Two equal rooms joined by two doors

The hard box 0 < x < 14, 0 < y < 10 has a thin hard wall at x = 7, open for 0 < y < 3 and 5 < y < 8. Bound the lowest levels of the continuum −∇².

Bounds, including those on the lowest level's shift, are rounded outwards (lower ones down, upper ones up). Gaps and the shift come from the printed numbers.

Without the wall, the first levels are 37π²/2450 = 0.1491 and 149π²/4900 = 0.30012. With the doors shut, the first is 149π²/4900 = 0.30012. At energy E, the mode sin qy with q = mπ/10 has κ = √(q² − E), and with unit value at the wall and zero at both ends, its slope drops there by D = 2κ coth 7κ.

Weinstein's method lowers the levels by relaxing ψ = 0 on the wall to the single condition ∫gψ dy = 0. Take g = 7 on (3, 3.25), 4 on (3.25, 4.75), 12 on (4.75, 5), 10 on (8, 8.25) and 2 on (8.25, 10), so that G = ∫g sin qy dy = [7 cos(3q) − 3 cos(13q/4) + 8 cos(19q/4) − 12 cos(5q) + 10 cos(8q) − 8 cos(33q/4) − 2 cos(10q)]/q. At E = 0.254:

m | κ | D | G | G²/D ≤
1 | 0.394086i | −1.9563 | 12.4320 | −79.00
2 | 0.3752 | 0.7583 | 1.203 | 1.91
3 | 0.7964 | 1.593 | −1.137 | 0.82
4 | 1.15115 | 2.3023 | −10.8856 | 51.47
5 | 1.488 | 2.976 | 4.152 | 5.80
6 | 1.8163 | 3.633 | 2.856 | 2.25
7 | 2.1406 | 4.281 | −0.211 | 0.02
8 | 2.462 | 4.924 | 0.447 | 0.05
9 | 2.782 | 5.564 | −0.079 | 0.01
10 | 3.101 | 6.202 | 1.212 | 0.24

The later terms add at most 14.90, for a total of at most −1.53. A negative total means that the constraint removes the one level below E, so λ₁ ≥ 0.254. From above, let ψ solve −∇²ψ = Eψ in each room. Across the doors it is piecewise linear, with 0 at the ends and 3 at 1.5, 3 at 2.5, 5 at 5.5, 6 at 6.5 and 4 at 7.5. Its transform is F = [2 sin(3q/2) + 6 sin(5q/2) − 6 sin(3q) − 10 sin(5q) + 9 sin(11q/2) + 3 sin(13q/2) + 6 sin(15q/2) − 8 sin(8q)]/q². At E = 0.261:

m | κ | D | F | F²D ≤
1 | 0.40287i | −2.419 | 14.176 | −486.1
2 | 0.36577 | 0.7403 | −4.276 | 13.6
3 | 0.7920 | 1.584 | 2.825 | 12.7
4 | 1.1481 | 2.2962 | 11.5724 | 307.6
5 | 1.4854 | 2.971 | −2.767 | 22.8
6 | 1.8144 | 3.629 | −2.467 | 22.1
7 | 2.139 | 4.278 | 1.206 | 6.3
8 | 2.461 | 4.922 | −1.218 | 7.4
9 | 2.781 | 5.562 | −0.426 | 1.1
10 | 3.100 | 6.200 | −0.811 | 4.1

The later terms add at most 83.1, for a total of at most −5.3. This has the sign of ∫|∇ψ|² − Eψ², so λ₁ ≤ 0.261. With several functions of each kind the sums become matrices, whose negative eigenvalues count the levels. The first row below starts afresh, with a constant g on each piece of wall and a single hat function in each door, and later rows subdivide these, most finely near the wall's tips. Levels that the first row already fixes to within 0.05% are left out.

functions g, ψ | λ₁ | λ₃ | λ₅ | λ₁'s gap/shift | time
2, 2 | 0.247 to 0.270 | 0.501 to 0.552 | 0.704 to 0.769 | 53% | 0.2 s
10, 8 | 0.2554 to 0.2590 | 0.5318 to 0.5370 | 0.726 to 0.737 | 8.4% | 0.2 s
17, 18 | 0.25665 to 0.25754 | 0.5335 to 0.5349 | 0.7294 to 0.7322 | 2.1% | 0.2 s
34, 38 | 0.257025 to 0.257101 | 0.5340 to 0.5342 | 0.7305 to 0.7308 | 0.18% | 0.5 s

The shift of λ₁ from the shut room is 0.04301 to 0.04310, and the table divides by the first. This shift is also the splitting from the lowest odd state, since that ignores the doors.